Torsional levels of acryloyl bromide

Let φ be the O–C–C–C dihedral angle of acryloyl bromide (SMILES C=CC(=O)Br). In cm⁻¹, on 2π-periodic functions,

H = −(d/dφ)F(d/dφ) + V, F = 1.47 − 0.18 cos φ + 0.27 cos 2φ − 0.05 cos 3φ,
V = 916 − 58 cos φ − 959 cos 2φ + 91 cos 3φ + 76 cos 4φ.

V was fitted to MP2/def2-TZVP energies along a relaxed scan (rms error 6 cm⁻¹), and F to the inverse reduced moment of inertia; the rounded numbers define H. Let E₀ < E₁ < … be the levels whose states are even in φ. Bound the ground level E₀ and the spacings above it, and find what they prove about the shape of acryloyl bromide. All claims are about this model, not about experiment.

Bounds, including derived ones, the tabulated min U and any figure marked "at least", are rounded outwards (lower ones down, upper ones up). Percentages come from the printed numbers.

Between 0° and 180°, V peaks at 94° (1961.8). The well at 0° has V = 66.000 and V″ = 1859.00, so its harmonic quantum is √(2·1.51000·1859.00) = 74.928 and its harmonic ground level 103.464. The well at 180° has V = 0.000 and V″ = 3381.00, so its harmonic quantum is √(2·1.97000·3381.00) = 115.417 and its harmonic ground level 57.709.

For any S(φ), Barta's inequality with exp S gives E₀ ≥ min U, where U = V − (FS′)′ − FS′². A cosine series S makes U a polynomial in cos φ, whose minimum is checked by Sturm's theorem.

S = −19 cos φ gives U ≈ 675.0 − 71.6 cos φ − 739.9 cos 2φ + 76.1 cos 3φ + 102.3 cos 4φ − 4.5 cos 5φ, with the minima 37.3 at 0° and 37.4 at 180°.

S = −17.6 cos φ + 2.76 cos 2φ gives a U with the minima 56.09 at 0° and 55.93 at 173°.

S = −29.2335 cos φ + 2.86336 cos 2φ + 1.309105 cos 3φ gives a U with the minima 56.9428 at 0°, 56.9429 at 167° and 56.9428 at 180°.

cosines in S | best min U found | distance to the upper bound 56.953088, relative to the zero-point energy 57.0 | time
1 | 37.3 | 34% | 60 ms
2 | 55.9 | 1.8% | 100 ms
3 | 56.942 | 0.019% | 200 ms
4 | 56.953053 | 6.1×10⁻⁵% | 300 ms

Excited levels need another argument. Keep cos mφ for m ≤ M. Within the omitted waves H ≥ 1.19m², and only the first 4 of them couple back, so a finite matrix bounds every level from below. That floor passes E₁ only from m ≈ √(103.8/1.19) = 9.3. The upper ends are Ritz values, and the results after this table use M = 30. Rows that would repeat the one above are left out.

M | E₀ | E₁ | time
6 | [−186, 88] | [−161, 124] | 6 ms
12 | [−28, 58] | [7, 105] | 9 ms
18 | [56.9491, 56.9540] | [103.80786, 103.80827] | 10 ms
24 | [56.953087, 56.953088] | [103.808215, 103.808216] | 20 ms

In this table Barta's bound with 4 cosines is passed at M = 24. The lowest harmonic level, 57.709, is too high by at least 0.75.

With E₁ in [103.808215, 103.808216], the spacing E₁ − E₀ is 46.855 to 46.856. The same truncation works in the other sector, where the bounds are subtracted before rounding. Among sin mφ, the lowest level is 114.04 to 114.05 above E₀. E₀ is about 1904.8 below the lowest peak, at 94°.

Which levels belong to the well at 0°? A Ritz vector's residual, over the certified distance to the neighbouring levels, bounds the error in any probability (Davis–Kahan), here by 3×10⁻⁷. The weights from 0° to 94°, with its symmetric images, are:

level | energy | weight
E₀ | [56.953087, 56.953088] | ≤ 0.001
E₁ | [103.808215, 103.808216] | ≥ 0.999

So E₁ is the first of these levels to lie mostly in that range, and it is below the well's rim, 1961.8. That conformer of acryloyl bromide is 46.855 to 46.856 cm⁻¹ above the ground level. Against the well at 180°, the minima alone would say 66.00, and the harmonic levels 45.76.

Gaps and ratios use the printed bounds unless stated. Intermediate decimals and uncertified values are each rounded from full precision.